The first electron miniband of a GaAs/AlGaAs superlattice with six layers in 29 nm

At zero in-plane momentum, an electron's envelope u(z) has H = −(d/dz) p (d/dz) + V, with p = (38.1/m) meV nm² for a relative mass m. These model layers repeat without end:

layer | material | d (nm) | V (meV) | m
1 | Al0.3Ga0.7As | 2 | 250 | 0.092
2 | GaAs | 8 | 0 | 0.067
3 | Al0.3Ga0.7As | 3 | 250 | 0.092
4 | GaAs | 6 | 0 | 0.067
5 | Al0.2Ga0.8As | 3 | 165 | 0.084
6 | GaAs | 7 | 0 | 0.067

Enclose miniband 1 for all Bloch vectors, in meV.

All bounds are rounded outwards (lower ones down, upper ones up). Widths, gaps and percentages come from the printed bounds.

A free (Neumann) cut lets u jump, so it can only lower the levels. A hard (Dirichlet) one forces u = 0, and can only raise them. Neither leaves any dependence on the Bloch vector. Cutting all six interfaces leaves boxes with levels V + p(jπ/d)², from j = 0 if free and j = 1 if hard. Here p ≈ 414, 569, 414, 569, 453.6, 569 and pπ²/d² ≈ 1022, 87.7, 454, 156, 497, 115. Rounded outwards, the free levels start 0, 0 and the hard ones 88, 115.

Cutting through the middles of layers 1, 3 and 5 leaves three wells.

between layers | lowest free levels ≥ | lowest hard levels ≤
1 and 3 | 34.2, 138.7 | 50.1, 202.1
3 and 5 | 45.8 | 70.6
5 and 1 | 35.7 | 60.6

Sorted, these put miniband 1 in [34.2, 50.1] and miniband 2 above 35.7, which doesn't separate them.

Each level is certified by a count. A layer's solution with end values u and w gives ⟨H − E⟩ = a(u² + w²) − 2buw, where q = √(|E − V|/p), a = pq cot qd and b = pq/sin qd (hyperbolic if E < V). Adding these forms gives an exact Schur complement, a cyclic matrix in which neighbouring interfaces couple by −b (the last by +b if u is antiperiodic). So the levels below E number Σ ⌊qd/π⌋, over layers with E > V, plus that matrix's negative pivots (Wittrick–Williams).

By Floquet theory the bottom of miniband 1 is the first periodic level. At E = 36.5, with p and q unrounded in the later columns:

layer | E − V | q | qd | a | b
1 | −213.5 | 0.7180 | 1.436 | 333.02 | 149.95
2 | 36.5 | 0.2534 | 2.027 | −70.66 | 160.47
3 | −213.5 | 0.7180 | 2.154 | 305.46 | 69.94
4 | 36.5 | 0.2534 | 1.520 | 7.31 | 144.25
5 | −128.5 | 0.5323 | 1.597 | 262.08 | 101.98
6 | 36.5 | 0.2534 | 1.773 | −29.60 | 147.08

From the interface before layer 1, the diagonal is 303.42, 262.36, 234.80, 312.77, 269.39, 232.48 and the corner entry −147.08. These rounded entries have pivots 303, 188, 98.0, 263, 190, 2.7, of the same signs as the exact ones, so the count is 0 + 0 = 0 and the bottom is above 36.5.

The top of miniband 1 is the first antiperiodic level. At E = 37.9:

layer | E − V | q | qd | a | b
1 | −212.1 | 0.7157 | 1.431 | 332.28 | 150.25
2 | 37.9 | 0.2582 | 2.065 | −79.16 | 166.79
3 | −212.1 | 0.7157 | 2.147 | 304.58 | 70.21
4 | 37.9 | 0.2582 | 1.549 | 3.20 | 146.84
5 | −127.1 | 0.5294 | 1.588 | 261.02 | 102.39
6 | 37.9 | 0.2582 | 1.807 | −35.36 | 151.00

From the interface before layer 1, the diagonal is 296.92, 253.12, 225.42, 307.78, 264.22, 225.66 and the corner entry 151.00. These rounded entries have pivots 297, 177, 68.3, 236, 173, −1.5, of the same signs as the exact ones, so the count is 0 + 1 = 1 and the top is below 37.9.

Bisecting on the same count gives the levels for each choice of cut:

cut at | bottom ≥ | top ≤ | excess over the last row's width | time
every interface | 0 | 88 | 6517% | –
every barrier | 34.2 | 50.1 | 1095% | 0.3 s
middle of layer 1 only | 35.87 | 44.95 | 583% | 93 ms on average
middle of layer 2 only | 35.36 | 43.07 | 480% | –
middle of layer 3 only | 35.88 | 38.74 | 115% | –
middle of layer 4 only | 36.36 | 37.91 | 17% | –
middle of layer 5 only | 35.82 | 38.68 | 115% | –
middle of layer 6 only | 36.26 | 40.72 | 235% | –
no cut | 36.55 | 37.88 | – | 82 ms

The free cut in layer 5 loses about 0.73 at the bottom. Adding γu² just after it and subtracting γu² just before it changes nothing in the uncut crystal, but makes the bound 36.34 at γ = 36, 36.55 at γ = 72 and 31.69 at γ = 140 meV nm. These γ are chosen from the uncut crystal's edge state, as about half, once and twice its p(du/dz)/u ≈ 72.4 there.

With no cut, the bottom is also at most 36.56 and the top at least 37.87, so the width lies in [1.31, 1.33]. Miniband 2 starts in [45.33, 45.34], so the gap above lies in [7.45, 7.47].